Closed walks for free fermions on a strip of six triangles

Each site has one fermion mode, and the number of particles is free. Enclose the lowest eigenvalue E₀ of
  (a) H = (−2c₁†c₂ + c₁†c₃ − 2c₂†c₃ + c₂†c₄ − 2c₃†c₄ + c₃†c₅ + c₄†c₅ + c₄†c₆ − 2c₅†c₆ + c₅†c₇ − 2c₆†c₇ + c₆†c₈ − 2c₇†c₈ + h.c.) + c₁†c₁ + c₂†c₂ − c₃†c₃ + c₄†c₄ + c₅†c₅ − c₆†c₆ + c₇†c₇ + c₈†c₈
  (b) H = (c₁†c₂ − 2c₁†c₃ − 2c₂†c₃ − c₂†c₄ − c₃†c₄ + c₃†c₅ + c₄†c₅ + c₄†c₆ − c₅†c₆ − c₅†c₇ − 2c₆†c₇ − 2c₆†c₈ + c₇†c₈ + h.c.) − c₁†c₁ + c₂†c₂ + c₃†c₃ − c₄†c₄ − c₅†c₅ + c₆†c₆ + c₇†c₇ − c₈†c₈
  (c) H = (c₁†c₂ + c₁†c₃ − c₂†c₃ + c₂†c₄ − c₃†c₄ − 2c₃†c₅ − c₄†c₅ − 2c₄†c₆ − c₅†c₆ + c₅†c₇ − c₆†c₇ + c₆†c₈ + c₇†c₈ + h.c.)

Bounds, including intermediate ones, are rounded outwards (lower ones down, upper ones up). Percentages come from the rounded numbers as printed.

(a) Let T be the one-particle matrix. Filling its negative levels gives E₀ = (tr T − S)/2, with S = tr |T|. S is bounded through the traces of powers of T, which are sums over closed walks. Here tr T = 4. Applied to each site's unit vector, T, T² and T³ give
  site 1 (and 8, in another order): (1, −2, 1, 0, 0, 0, 0, 0), (6, −6, 4, −4, 1, 0, 0, 0), (22, −30, 23, −17, 1, −6, 1, 0)
  site 2 (and 7): (−2, 1, −2, 1, 0, 0, 0, 0), (−6, 10, −4, 6, −1, 1, 0, 0), (−30, 36, −35, 24, −1, 7, −3, 1)
  site 3 (and 6): (1, −2, −1, −2, 1, 0, 0, 0), (4, −4, 11, −1, −2, −4, 1, 0), (23, −35, 1, −33, 17, 5, 7, −6)
  site 4 (and 5): (0, 1, −2, 1, 1, 1, 0, 0), (−4, 6, −1, 8, −2, −2, −1, 1), (−17, 24, −33, 12, 8, 17, −1, 1)
Their squared norms add up to tr T² = 2·6 + 2·10 + 2·11 + 2·8 = 70, tr T⁴ = 2·105 + 2·190 + 2·175 + 2·127 = 1194 and tr T⁶ = 2·2240 + 2·4057 + 2·3243 + 2·2453 = 23986. By Hölder's inequality, √((tr T²)³/tr T⁴) ≤ S ≤ √(n tr T²) for n sites. That is √(70³/1194) ≤ S ≤ √(8·70), or 16.9490 ≤ S ≤ 23.6644.

By the rows' sums of absolute values, every level has a size x between 0 and 7. Sum over the levels a polynomial that is nonnegative there, and whose only odd power is x:
  (2x − 5)²(7 − x)(x + 12) = −4x⁴ + 411x² − 1805x + 2100, so S ≤ (−4·1194 + 411·70 + 2100·8)/1805 ≤ 22.6006
  (x² − 6x + 7)²(x² + 12x + 43) = x⁶ − 51x⁴ + 1191x² − 3024x + 2107, so S ≤ (23986 − 51·1194 + 1191·70 + 2107·8)/3024 ≤ 20.9385
Finally, E₀ = (4 − S)/2.

Hence −8.4693 ≤ E₀ ≤ −6.4745, a gap of 24% of the upper bound's depth below the spectrum's mean (at 2). Numerically (uncertified) E₀ ≈ −8.2950, so the upper bound has 91% of the slack.

(b) Here tr T = 0. Applied to each site's unit vector, T, T² and T³ give
  site 1 (and 8): (−1, 1, −2, 0, 0, 0, 0, 0), (6, 4, −2, 1, −2, 0, 0, 0), (2, 13, −25, −5, 1, 3, 2, 0)
  site 2 (and 7): (1, 1, −2, −1, 0, 0, 0, 0), (4, 7, −5, 2, −3, −1, 0, 0), (13, 19, −32, −8, 1, 4, 5, 2)
  site 3 (and 6): (−2, −2, 1, −1, 1, 0, 0, 0), (−2, −5, 11, 3, −1, −2, −1, 0), (−25, −32, 21, −12, 18, 4, 4, 3)
  site 4 (and 5): (0, −1, −1, −1, 1, 1, 0, 0), (1, 2, 3, 5, −4, −1, −3, −2), (−5, −8, −12, −15, 16, 18, 1, 1)
So tr T² = 2·6 + 2·7 + 2·11 + 2·5 = 58, tr T⁴ = 2·61 + 2·104 + 2·165 + 2·69 = 798 and tr T⁶ = 2·837 + 2·1664 + 2·2599 + 2·1040 = 12280. By Hölder's inequality, √(58³/798) ≤ S ≤ √(8·58), or 15.6365 ≤ S ≤ 21.5407.

Now x ≤ 7:
  (2x − 5)²(7 − x)(x + 12) = −4x⁴ + 411x² − 1805x + 2100, so S ≤ (−4·798 + 411·58 + 2100·8)/1805 ≤ 20.7458
  (x² − 5x + 4)²(x² + 10x + 29) = x⁶ − 38x⁴ + 573x² − 1000x + 464, so S ≤ (12280 − 38·798 + 573·58 + 464·8)/1000 = 18.902
Finally, E₀ = −S/2.

Hence −9.451 ≤ E₀ ≤ −7.8182, a gap of 21% of the upper bound's depth below the spectrum's mean (at 0). Numerically E₀ ≈ −9.1343, so the upper bound has 81% of the slack.

(c) Here tr T = 0. Applied to each site's unit vector, T, T² and T³ give
  site 1 (and 8): (0, 1, 1, 0, 0, 0, 0, 0), (2, −1, −1, 0, −2, 0, 0, 0), (−2, 3, 7, 2, 2, 2, −2, 0)
  site 2 (and 7): (1, 0, −1, 1, 0, 0, 0, 0), (−1, 3, 0, 1, 1, −2, 0, 0), (3, 0, −7, 6, 1, −3, 3, −2)
  site 3 (and 6): (1, −1, 0, −1, −2, 0, 0, 0), (−1, 0, 7, 1, 1, 4, −2, 0), (7, −7, −4, −16, −21, −1, −3, 2)
  site 4 (and 5): (0, 1, −1, 0, −1, −2, 0, 0), (0, 1, 1, 7, 4, 1, 1, −2), (2, 6, −16, −6, −9, −21, 1, 2)
So tr T² = 2·2 + 2·3 + 2·7 + 2·7 = 38, tr T⁴ = 2·10 + 2·16 + 2·72 + 2·73 = 342 and tr T⁶ = 2·78 + 2·117 + 2·825 + 2·859 = 3758. By Hölder's inequality, √(38³/342) ≤ S ≤ √(8·38), or 12.6666 ≤ S ≤ 17.4356.

Now x ≤ 5:
  (x − 2)²(5 − x)(x + 9) = −x⁴ + 57x² − 196x + 180, so S ≤ (−342 + 57·38 + 180·8)/196 = 816/49 ≤ 16.6531
  (x² − 5x + 5)²(x² + 10x + 30) = x⁶ − 35x⁴ + 575x² − 1250x + 750, so S ≤ (3758 − 35·342 + 575·38 + 750·8)/1250 = 15.7104
  x(x − 3)²(5 − x)(11x² + 121x + 384) = −11x⁶ + 518x⁴ − 9531x² + 17280x, so S ≥ (11·3758 − 518·342 + 9531·38)/17280 = 5659/432 ≥ 13.0995
Finally, E₀ = −S/2.

Hence −7.8552 ≤ E₀ ≤ −6.5497, a gap of 20% of the upper bound's depth below the spectrum's mean (at 0). Numerically E₀ ≈ −7.6127, so the upper bound has 81% of the slack.